Sturmian bounds for H₁₃¹²⁺ as a centred hexagonal antiprism

Nucleus 1 (charge 1) is at (0,0,0); nuclei 2–7 (charge 1) are at height z = 2.4, 4 from the z axis, at azimuths 0°, 60°, …, 300°; nuclei 8–13 (charge 1) are at height z = −2.4, 4 from the z axis, at azimuths 30°, 90°, …, 330°. They are held fixed. An electron in ℝ³, at distances r₁, …, r₁₃ from them, has H = −½Δ − 1/r₁ − … − 1/r₁₃ in atomic units. We enclose its ground energy E.

Bounds are rounded outwards (lower ones down, upper ones up), and the ratios Mv/v up for E's lower bound and down for its upper one. Gaps and percentages of −E come from the printed bounds.

The point group D₆d makes the sites within {2–13} equivalent. The table gives the distances Rᵢⱼ, the potential of the other charges Zⱼ, and ⟨H⟩ (rounded up) in each nucleus's own 1s orbital. Distances, overlaps and matrices are shown rounded, but used unrounded.
site | to 1 | to 2–13 | Σ Zⱼ/Rᵢⱼ | 1s energy
1 | – | 4.66 (×12) | 2.57 | −3.07
2 | 4.66 | 4 (×2), 5.23 (×2), 6.93 (×2), 7.42 (×2), 8, 9.10 (×2) | 2.00 | −2.49
Site 1 gives E ≤ −3.07, and merging all 13 units of charge gives E ≥ −84.5.

In the inner product of −½Δ + k²/2, k/rᵢ = Σₙ Pᵢₙ/n, where Pᵢₙ projects on the n² Sturmians of shell n about site i (hydrogen orbitals, all with exponent k). So H ≥ −k²/2 exactly when K = Σ ZᵢPᵢₙ/n is at most k (Birman–Schwinger). Past shell N, replacing 1/n by 1/(N+1) raises K and gives a lower bound on E, while replacing it by 0 gives an upper bound. As Σₙ Pᵢₙ = 1, either leaves a finite matrix.

For N = 1, K ≤ 6.5 + ½Σ ZᵢPᵢ₁, and that sum's nonzero eigenvalues are those of Mᵢⱼ = S(Rᵢⱼ)Zⱼ, with the overlap S(R) = (1+kR)e^(−kR). For a positive v, the top one lies between the least and greatest (Mv)ᵢ/vᵢ (Collatz–Wielandt). At k = 7.1, S(4) = 1.4×10⁻¹¹ and the rest are under 0.0005. With v = 1 the greatest ratio is 1.001. So K ≤ 6.5 + 1.001/2 ≤ 7.1, and E ≥ −25.205.
For the upper bound, K ≥ Σ ZᵢPᵢ₁. At k = 1.17, S(4) = 0.053, S(4.66) = 0.028, S(5.23) = 0.016, S(6.93) = 0.0027, S(7.42) = 0.0016, S(8) = 0.00089 and the rest are under 0.0005. Here are M, with its columns summed over equivalent sites, and a v:
M | 1 | 2–13 | v | Mv/v
1 | 1 | 0.330 | 1 | 1.330
2 | 0.028 | 1.147 | 1 | 1.174
So K reaches 1.174 ≥ 1.17, and E ≤ −0.68445.

More shells, with k tuned, give these bounds in interval arithmetic. Only functions invariant under D₆d are needed, as the ground state is positive.
N | functions | tail 13/(N+1) | lower | upper | gap/(−E) | time
1 | 2 | 13/2 | −24.6 | −0.7 | 778% | 20 ms
2 | 6 | 13/3 | −12.6 | −0.9 | 381% | 20 ms
3 | 14 | 13/4 | −8.01 | −1.25 | 220% | 20 ms
4 | 26 | 13/5 | −5.79 | −1.61 | 136% | 20 ms
6 | 68 | 13/7 | −3.72 | −2.33 | 45% | 30 ms
8 | 141 | 13/9 | −3.17 | −2.90 | 8.8% | 50 ms
12 | 415 | 1 | −3.089 | −3.055 | 1.1% | 0.2 s
16 | 919 | 13/17 | −3.080 | −3.066 | 0.46% | 1.2 s
20 | 1720 | 13/21 | −3.0769 | −3.0704 | 0.21% | 5.4 s
From N = 12 to 20 the gap falls like N^−3.2. The upper bound passes site 1's −3.07 by N = 20. An uncertified Ritz calculation in 559 Gaussians gives −3.0742.

A cut only misprices the weight beyond it. Here, uncertified, are the N = 20 trial state's weights ⟨Pᵢₙ⟩ in percent, the Gaussians' ⟨1/rᵢ⟩ = −∂E/∂Zᵢ, and the same derivative of the N = 2 lower bound.
site | n=1 | 2 | 3 | 4 | 5 | 6 | 7 | 8 | 9 | n>9 | ⟨1/rᵢ⟩ | at N=2
1 | 44.5 | 34.8 | 13.9 | 4.6 | 1.6 | 0.4 | 0.1 | 0.1 | <0.1 | <0.1 | 0.992 | 1.68
2 | 0.1 | 0.2 | 0.9 | 3.5 | 10.2 | 20.9 | 27.8 | 21.4 | 8.5 | 6.5 | 0.215 | 1.94
So ⟨−½Δ⟩ ≈ −3.074 + 0.992 + 12×0.215 ≈ 0.50. Cutting only some sites from 12 shells to 2 drops the lower bound from −3.089 to −12.51 for {2–13} (307% of −E) and −3.107 for {1} (0.59%).

Multiplying every length by t, at N = 12, with the nuclear repulsion U ≥ 13.28/t:
t | E | gap/(−E) | E + U at least
0.25 | [−10.2558, −10.2508] | 0.049% | 42.8
0.5 | [−5.6128, −5.6047] | 0.14% | 20.9
0.75 | [−3.938, −3.921] | 0.43% | 13.7
1 | [−3.089, −3.055] | 1.1% | 10.1
1.25 | [−2.590, −2.525] | 2.6% | 8.03
1.5 | [−2.28, −2.16] | 5.6% | 6.57
2 | [−1.96, −1.67] | 17% | 4.68